Sums of squares for the gap of the q-deformed AKLT chain at q = 2

On an infinite chain with the spin-1 states |+⟩, |0⟩, |−⟩, Ω has amplitudes ⋯A(s₁)A(s₂)⋯, where
A(+) = [[0,5], [0,0]]
A(0) = [[1,0], [0,−4]]
A(−) = [[0,0], [−2,0]]
In H = Σhᵢ, each h projects 2 adjacent sites on the kernel of their density matrix in Ω. Bound the bulk gap Δ.

All bounds are rounded outwards (lower ones down, upper ones up). The percentage width comes from the printed bounds, as does the percentage after “at least”, which is rounded down.

The entries of A(s₁)A(s₂) give the 2-site states that occur in Ω:
(1,1): −10|+−⟩ + |00⟩
(1,2): −20|+0⟩ + 5|0+⟩
(2,1): 8|0−⟩ − 2|−0⟩
(2,2): 16|00⟩ − 10|−+⟩
They span 4 of 9 dimensions. Products of length 2 span all 2×2 matrices and 3 sites have exactly 4 zero-energy states. So on any longer stretch those differ only by their end indices, and Ω is the infinite chain's only one. The range of h, split into the parts P that it does not mix, is the orthogonal complement, spanned by these orthogonal vectors (squared norms in brackets):
P₁: φ₁ = |++⟩ (1)
P₂: φ₂ = |−−⟩ (1)
P₃: φ₃ = |+0⟩ + 4|0+⟩ (17)
P₄: φ₄ = |+−⟩ + 10|00⟩ + 16|−+⟩ (357)
P₅: φ₅ = |0−⟩ + 4|−0⟩ (17)

The transfer map E(X) = ΣA(s)XA(s)ᵀ is [[1,25], [4,16]] on X₁₁,X₂₂ and −4 on X₁₂ (likewise transposed). From (x + 4)³(x − 21) = 0 its top eigenvalue is λ = 21, with left eigenvector L = diag(1, 5) and right R = diag(5, 4). The next in modulus is −4, so the correlation length is 0.603.

Upper bound. Superpose, with phases zˣ = e^(ikx), the states in which site x has B in place of A, where B(+) = 0, B(0) = e₁₂, B(−) = −2e₂₂ in matrix units eᵢⱼ. A term of H feels only the copies with B under it, and each φ with N ≠ 0 contributes:
φ | N = ⟨φ|BA + zAB⟩ | tr(N†LNR)/‖φ‖²
φ₂ | 4e₂₁ | 400
φ₄ | −40e₁₂ | 6400/357
φ₅ | −2e₁₁ + 32e₂₂ | 20500/17
The sum 34100/21, over λ²tr(LR) = 11025, is the energy per site: 1364/9261 at k = π. Copies 0,1,2,3 sites apart overlap by 4/25, −16/525, 64/11025, −0.00111, and the Fourier sum of all overlaps is the squared norm per site, 4/17. So Δ ≤ 0.626. The single mode Σₓe^(ikx)(Oₓ − ⟨O⟩)Ω with O = Sᶻ and k = π gives 0.626. Optimizing B on 1, 2, 3, 4, 5 sites (8, 24, 72, 216, 648 parameters, 2 s) gives Δ ≤ 5797/9261, 0.621063, 0.621055, 0.621055, 0.621055 at k = π.

A short certificate, checked exactly, is M = {h₁,h₂} + (4/17)h₁ + (4/17)h₂ ≥ 0, with h² = h. The anticommutators have total weight 1 at distance 1, as in H², and farther terms commute and have products ≥ 0. So the translates of M add up to at most H² − (9/17)H, and Δ ≥ 9/17.

Lower bounds. Let εₘ be the least nonzero level of m consecutive terms with open ends. Terms more than 1 apart commute, so their products are ≥ 0, and ‖h‖ ≤ 1. Squaring the block and adding its translates, as Knabe did, then gives Δ ≥ (mεₘ − 1)/(m − 1). Gosset and Mozgunov's weights j(m + 1 − j) on the terms give (25/21)(ε₄ − 1/5) at m = 4. More flexibly, a semidefinite program makes Σᵢⱼhᵢhⱼ/(m − |i − j|) − γΣhᵢ/m + Y⊗1 − 1⊗Y ≥ 0 on the block, where Y acts on the excited states of m − 1 terms, within each class of strings that they connect. Over all translates Y cancels and only distant products are missing, so H² ≥ γH and Δ ≥ γ.
m | largest matrix | εₘ ≥ | Knabe | Gosset–Mozgunov | unknowns in Y | γ | seconds
2 | 7 | 13/17 | 9/17 | 9/17 | 5 | 0.529 | 0.04
3 | 19 | 0.7040 | 0.556 | 0.561 | 59 | 0.6155 | 0.07
4 | 51 | 0.6763 | 0.5684 | 0.567 | 525 | 0.621015 | 0.3
5 | 141 | 0.6607 | 0.575 | 0.566 | 4407 | 0.621051 | 19
6 | 393 | 0.6509 | 0.581 | 0.563 | – | not run | 0.5

What mattered at m = 4. Each version of that inequality is limited by a worst block state (uncertified), whose products at distance 0, 1, … add up to about the best γ, in units of its energy. With Y = 0 it has 15, 35, 35, 15% of its energy on successive terms (averaged over degenerate states), whereas Y forces equal shares.
version | % of its energy in the leading parts of h | products by distance | γ
Y = 0 | P₃: 28, P₅: 28, P₄: 25, P₁: 10, the rest: 10 (100% in all before rounding) | 1.000, −0.437, 0.010, ≈0 | 0.573
no products beyond distance 1 | P₄: 62, P₃: 15, P₅: 15, P₁: 4, the rest: 4 | 1.000, −0.426 | 0.574
full | P₃: 29, P₅: 29, P₄: 24, P₁: 9, the rest: 9 | 1.000, −0.390, 0.011, ≈0 | 0.621015
The best trial state puts 8, 8, 27, 30, 27% of its energy in P₁, P₂, P₃, P₄, P₅ (averaged over 3 degenerate ones).

So 0.621051 ≤ Δ ≤ 0.621055, a width of under 0.001% of the upper bound. The level ε₆ exceeds Δ by at least 4.8%. A ring of 9 sites has gap 0.643 (uncertified), but these bounds are for the infinite chain.